Squares of differential operators for a quartic dispersion

(a) On the line, with p = −i d/dx, let H = p⁴ + 4px²p + x⁴ − 3x². Enclose E₀, the infimum of ⟨H⟩.
(b) As in (a), with H = p⁴ + 4px²p + 2x⁴ − 3x².
(c) As in (a), with H = p⁴ + 4px²p + 3x⁴ − 3x².

Bounds are rounded outwards (lower ones down, upper ones up). Gaps and percentages come from the rounded numbers as printed.

(a) H is real, so take ψ real. Products are reduced by parts: ∫fψψ′ = −½∫f′ψ², ∫fψ′ψ″ = −½∫f′ψ′² and ∫fψψ″ = ∫(½f″ψ² − fψ′²).

The squares
  ‖ψ″ − x²ψ + (5/3)ψ‖² = ⟨p⁴ + 2px²p − (10/3)p² + x⁴ − (10/3)x² + 7/9⟩
  2‖xψ′‖² = ⟨2px²p⟩
  (10/3)‖ψ′ + (3/10)xψ‖² = ⟨(10/3)p² + (3/10)x² − 1⟩
  (1/30)‖xψ‖² = ⟨(1/30)x²⟩
add up to ⟨H − 2/9⟩, so E₀ ≥ 2/9 > 0.222.

Mixing xψ′ into the squares does better:
  ‖ψ″ + x²ψ + (61/25)xψ′ + (23/25)ψ‖² = ⟨p⁴ + (2471/625)px²p − (107/25)p² + x⁴ − (137/25)x² + 376/625⟩
  (29/625)‖xψ′ + (22/29)ψ‖² = ⟨(29/625)px²p − 154/18125⟩
  (107/25)‖ψ′ + (81/107)xψ‖² = ⟨(107/25)p² + (6561/2675)x² − 81/25⟩
  (73/2675)‖xψ‖² = ⟨(73/2675)x²⟩
These add up to ⟨H − 1919/725⟩, so E₀ ≥ 1919/725 > 2.646.

The state e^(−x²/3) has ⟨p⁴⟩ = 1/3, ⟨px²p⟩ = 3/4, ⟨x⁴⟩ = 27/16 and ⟨x²⟩ = 3/4, so E₀ ≤ 1/3 + 3 + 27/16 − 9/4 = 133/48 < 2.771.

So 2.646 ≤ E₀ ≤ 2.771, a gap of 4.2% of the height above the least value of H's Weyl symbol (2.96). Numerically (uncertified) E₀ ≈ 2.7088. On the same scale the lower bounds 0.222 and 2.646 miss it by 84% and 2.1%, and the upper by 2.1%.

(b) The squares
  ‖ψ″ − (7/5)x²ψ + (29/20)ψ‖² = ⟨p⁴ + (14/5)px²p − (29/10)p² + (49/25)x⁴ − (203/50)x² − 279/400⟩
  (1/25)‖x²ψ − (1/2)ψ‖² = ⟨(1/25)x⁴ − (1/25)x² + 1/100⟩
  (6/5)‖xψ′‖² = ⟨(6/5)px²p⟩
  (29/10)‖ψ′ + (35/58)xψ‖² = ⟨(29/10)p² + (245/232)x² − 7/4⟩
  (51/1160)‖xψ‖² = ⟨(51/1160)x²⟩
add up to ⟨H − 39/16⟩, so E₀ ≥ 39/16 > 2.437.

Mixing xψ′ into the squares does better:
  ‖ψ″ + (7/5)x²ψ + (13/5)xψ′ + (11/10)ψ‖² = ⟨p⁴ + (99/25)px²p − (24/5)p² + (49/25)x⁴ − (196/25)x² + 23/20⟩
  (1/25)‖x²ψ − xψ′ − ψ‖² = ⟨(1/25)px²p + (1/25)x⁴ + (1/25)x²⟩
  (24/5)‖ψ′ + xψ‖² = ⟨(24/5)p² + (24/5)x² − 24/5⟩
These add up to ⟨H − 73/20⟩, so E₀ ≥ 73/20 = 3.65.

The state e^(−x²/2) has ⟨p⁴⟩ = 3/4, ⟨px²p⟩ = 3/4, ⟨x⁴⟩ = 3/4 and ⟨x²⟩ = 1/2, so E₀ ≤ 3/4 + 3 + 3/2 − 3/2 = 15/4 = 3.75.

So 3.650 ≤ E₀ ≤ 3.750, a gap of 3.5% of the height above the least value of H's Weyl symbol (2.86). Numerically (uncertified) E₀ ≈ 3.7368. On the same scale the lower bounds 2.437 and 3.650 miss it by 45% and 3.0%, and the upper by 0.46%.

(c) The squares
  ‖ψ″ − (43/25)x²ψ + (36/25)ψ‖² = ⟨p⁴ + (86/25)px²p − (72/25)p² + (1849/625)x⁴ − (3096/625)x² − 854/625⟩
  (26/625)‖x²ψ − (27/26)ψ‖² = ⟨(26/625)x⁴ − (54/625)x² + 729/16250⟩
  (14/25)‖xψ′‖² = ⟨(14/25)px²p⟩
  (72/25)‖ψ′ + (5/6)xψ‖² = ⟨(72/25)p² + 2x² − 12/5⟩
  (1/25)‖xψ‖² = ⟨(1/25)x²⟩
add up to ⟨H − 2419/650⟩, so E₀ ≥ 2419/650 > 3.721.

Mixing xψ′ into the squares does better:
  ‖ψ″ + (17/10)x²ψ + (27/10)xψ′ + (6/5)ψ‖² = ⟨p⁴ + (389/100)px²p − (51/10)p² + (289/100)x⁴ − (969/100)x² + 8/5⟩
  (11/100)‖x²ψ + xψ′ − (4/11)ψ‖² = ⟨(11/100)px²p + (11/100)x⁴ − (41/100)x² + 3/55⟩
  (51/10)‖ψ′ + (20/17)xψ‖² = ⟨(51/10)p² + (120/17)x² − 6⟩
  (7/170)‖xψ‖² = ⟨(7/170)x²⟩
These add up to ⟨H − 239/55⟩, so E₀ ≥ 239/55 > 4.345.

The state e^(−5x²/8) has ⟨p⁴⟩ = 75/64, ⟨px²p⟩ = 3/4, ⟨x⁴⟩ = 12/25 and ⟨x²⟩ = 2/5, so E₀ ≤ 75/64 + 3 + 36/25 − 6/5 = 7059/1600 < 4.412.

So 4.345 ≤ E₀ ≤ 4.412, a gap of 2.1% of the height above the least value of H's Weyl symbol (3.14). Numerically (uncertified) E₀ ≈ 4.3861. On the same scale the lower bounds 3.721 and 4.345 miss it by 21% and 1.3%, and the upper by 0.82%.